Anticommuting sets for the transverse-field Ising model on a star with six arms

Each site has a spin ½ with Pauli matrices X, Y, Z, and a string is a product of these. Enclose the lowest eigenvalue E₀ of
  (a) H = 3Z₁Z₂ + 3Z₁Z₃ + 3Z₁Z₄ + 3Z₁Z₅ + 3Z₁Z₆ + 3Z₁Z₇ − 4X₁ − 3X₂ − 3X₃ − 3X₄ − 3X₅ − 3X₆ − 3X₇
  (b) H = −Z₁Z₂ − Z₁Z₃ − Z₁Z₄ − Z₁Z₅ − Z₁Z₆ − Z₁Z₇ − 2X₁ − 2X₂ − 2X₃ − 2X₄ − 2X₅ − 2X₆ − 2X₇

Bounds are rounded outwards (lower ones down, upper ones up). Percentages come from the rounded numbers as printed.

(a) Giving each term its own lowest eigenvalue, E₀ ≥ −40. These terms anticommute:
  Z₁Z₂ with X₁, X₂
  Z₁Z₃ with X₁, X₃
  Z₁Z₄ with X₁, X₄
  Z₁Z₅ with X₁, X₅
  Z₁Z₆ with X₁, X₆
  Z₁Z₇ with X₁, X₇
A sum Σ aP of mutually anticommuting strings squares to Σ a², so it is at least −√(Σ a²). Splitting the terms into such groups,
  −4X₁ + 3Z₁Z₂ ≥ −√(16 + 9) = −5
  −3X₃ + 3Z₁Z₃ ≥ −√(9 + 9) = −3√2
  −3X₄ + 3Z₁Z₄ ≥ −√(9 + 9) = −3√2
  −3X₅ + 3Z₁Z₅ ≥ −√(9 + 9) = −3√2
  −3X₆ + 3Z₁Z₆ ≥ −√(9 + 9) = −3√2
  −3X₇ + 3Z₁Z₇ ≥ −√(9 + 9) = −3√2
  −3X₂ ≥ −3
and E₀ ≥ −8 − 15√2 ≥ −29.2133.

Putting a = ⟨P⟩ gives Σ⟨P⟩² ≤ 1 on any such set. These inequalities can be added with weights, even where the sets overlap. The weighted sets
  1 × {Z₁Z₂, X₁}
  4 × {Z₁Z₂, X₂}
  1 × {Z₁Z₃, X₁}
  4 × {Z₁Z₃, X₃}
  1 × {Z₁Z₄, X₁}
  4 × {Z₁Z₄, X₄}
  1 × {Z₁Z₅, X₁}
  4 × {Z₁Z₅, X₅}
  1 × {Z₁Z₆, X₁}
  4 × {Z₁Z₆, X₆}
  1 × {Z₁Z₇, X₁}
  4 × {Z₁Z₇, X₇}
add up to 5⟨Z₁Z₂⟩² + 5⟨Z₁Z₃⟩² + 5⟨Z₁Z₄⟩² + 5⟨Z₁Z₅⟩² + 5⟨Z₁Z₆⟩² + 5⟨Z₁Z₇⟩² + 6⟨X₁⟩² + 4⟨X₂⟩² + 4⟨X₃⟩² + 4⟨X₄⟩² + 4⟨X₅⟩² + 4⟨X₆⟩² + 4⟨X₇⟩² ≤ 30. By Cauchy–Schwarz, with each squared coupling divided by its coefficient in that sum,
  ⟨H⟩² ≤ 30·(9/5 + 9/5 + 9/5 + 9/5 + 9/5 + 9/5 + 16/6 + 9/4 + 9/4 + 9/4 + 9/4 + 9/4 + 9/4) = 809,
so E₀ ≥ −√809 ≥ −28.4430.

For an upper bound, take these blocks side by side (unnormalized, with Z = 1 on ↑):
  3|↑↑⟩ + 7|↑↓⟩ + |↓↑⟩ + |↓↓⟩ on sites 1 and 6, with ⟨X₁⟩ = 1/3, ⟨Z₁⟩ = 14/15, ⟨X₆⟩ = 11/15, ⟨Z₁Z₆⟩ = −2/3
  |↑⟩ + 2|↓⟩ on site 2, with ⟨X₂⟩ = 4/5, ⟨Z₂⟩ = −3/5
  |↑⟩ + 2|↓⟩ on site 3, with ⟨X₃⟩ = 4/5, ⟨Z₃⟩ = −3/5
  |↑⟩ + 2|↓⟩ on site 4, with ⟨X₄⟩ = 4/5, ⟨Z₄⟩ = −3/5
  |↑⟩ + 2|↓⟩ on site 5, with ⟨X₅⟩ = 4/5, ⟨Z₅⟩ = −3/5
  |↑⟩ + 2|↓⟩ on site 7, with ⟨X₇⟩ = 4/5, ⟨Z₇⟩ = −3/5
A term's mean is the product of its parts' means in the blocks. This gives ⟨H⟩ = 3·(14/15)·(−3/5) + 3·(14/15)·(−3/5) + 3·(14/15)·(−3/5) + 3·(14/15)·(−3/5) + 3·(−2/3) + 3·(14/15)·(−3/5) − 4·(1/3) − 3·(4/5) − 3·(4/5) − 3·(4/5) − 3·(4/5) − 3·(11/15) − 3·(4/5) = −389/15 ≤ −25.9333.

Hence −28.4430 ≤ E₀ ≤ −25.9333, a gap of 9.7% of the trial energy's depth below the spectrum's mean (at 0). Numerically (uncertified) E₀ ≈ −26.6775, so the lower bound has 70% of the slack. In the numerical ground state the sets have Σ⟨P⟩² ≈ 0.55, 0.97, 0.55, 0.97, 0.55, 0.97, 0.55, 0.97, 0.55, 0.97, 0.55, 0.97. Equality in the bound would need, among other things, ⟨X₁⟩ ≈ 0.70, ⟨Z₁Z₂⟩ ≈ −0.63 and ⟨Z₁Z₃⟩ ≈ −0.63, where that state has 0.47, −0.57 and −0.57.

(b) Term by term, E₀ ≥ −20. Grouping the terms,
  −2X₂ − Z₁Z₂ ≥ −√(4 + 1) = −√5
  −2X₃ − Z₁Z₃ ≥ −√(4 + 1) = −√5
  −2X₄ − Z₁Z₄ ≥ −√(4 + 1) = −√5
  −2X₅ − Z₁Z₅ ≥ −√(4 + 1) = −√5
  −2X₆ − Z₁Z₆ ≥ −√(4 + 1) = −√5
  −2X₇ − Z₁Z₇ ≥ −√(4 + 1) = −√5
  −2X₁ ≥ −2
and E₀ ≥ −2 − 6√5 ≥ −15.4165.

The weighted sets
  1 × {Z₁Z₂, X₁}
  6 × {Z₁Z₂, X₂}
  1 × {Z₁Z₃, X₁}
  6 × {Z₁Z₃, X₃}
  1 × {Z₁Z₄, X₁}
  6 × {Z₁Z₄, X₄}
  1 × {Z₁Z₅, X₁}
  6 × {Z₁Z₅, X₅}
  1 × {Z₁Z₆, X₁}
  6 × {Z₁Z₆, X₆}
  1 × {Z₁Z₇, X₁}
  6 × {Z₁Z₇, X₇}
add up to 7⟨Z₁Z₂⟩² + 7⟨Z₁Z₃⟩² + 7⟨Z₁Z₄⟩² + 7⟨Z₁Z₅⟩² + 7⟨Z₁Z₆⟩² + 7⟨Z₁Z₇⟩² + 6⟨X₁⟩² + 6⟨X₂⟩² + 6⟨X₃⟩² + 6⟨X₄⟩² + 6⟨X₅⟩² + 6⟨X₆⟩² + 6⟨X₇⟩² ≤ 42. By Cauchy–Schwarz,
  ⟨H⟩² ≤ 42·(1/7 + 1/7 + 1/7 + 1/7 + 1/7 + 1/7 + 4/6 + 4/6 + 4/6 + 4/6 + 4/6 + 4/6 + 4/6) = 232,
so E₀ ≥ −2√58 ≥ −15.2316.

For an upper bound, start from the state with X₁ = X₂ = X₃ = X₄ = X₅ = X₆ = X₇ = 1. With c = cos θ and s = sin θ, U = exp(iθG/2) has U†PU = cP + i·sPG if P anticommutes with G. Apply U in turn for
  G = Y₁Z₅, c₁ = 24/25, s₁ = 7/25
  G = Z₁Y₇, c₂ = 24/25, s₂ = 7/25
  G = Z₁Y₄, c₃ = 24/25, s₃ = 7/25
  G = Z₁Y₃, c₄ = 24/25, s₄ = 7/25
Only products of the fixed strings have nonzero means in the starting state, so ⟨Z₁Z₂⟩ = ⟨Z₁Z₆⟩ = 0, ⟨Z₁Z₃⟩ = s₄ = 7/25, ⟨Z₁Z₄⟩ = s₃ = 7/25, ⟨Z₁Z₅⟩ = s₁ = 7/25, ⟨Z₁Z₇⟩ = s₂ = 7/25, ⟨X₁⟩ = c₁c₂c₃c₄ = 331776/390625, ⟨X₂⟩ = ⟨X₆⟩ = 1, ⟨X₃⟩ = c₄ = 24/25, ⟨X₄⟩ = c₃ = 24/25, ⟨X₅⟩ = c₁ = 24/25, ⟨X₇⟩ = c₂ = 24/25. This gives ⟨H⟩ = −7/25 − 7/25 − 7/25 − 7/25 − 2·(331776/390625) − 2 − 2·(24/25) − 2·(24/25) − 2·(24/25) − 2 − 2·(24/25) ≤ −14.4986.

Hence −15.2316 ≤ E₀ ≤ −14.4986, a gap of 5.1% of the trial energy's depth below the spectrum's mean (at 0). Numerically E₀ ≈ −14.7945, so the lower bound has 60% of the slack. In the ground state the sets have Σ⟨P⟩² ≈ 0.74, 1.00, 0.74, 1.00, 0.74, 1.00, 0.74, 1.00, 0.74, 1.00, 0.74, 1.00. Equality in the bound would need, among other things, ⟨X₁⟩ ≈ 0.92, ⟨Z₁Z₂⟩ ≈ 0.39 and ⟨Z₁Z₃⟩ ≈ 0.39, where that state has 0.81, 0.28 and 0.28.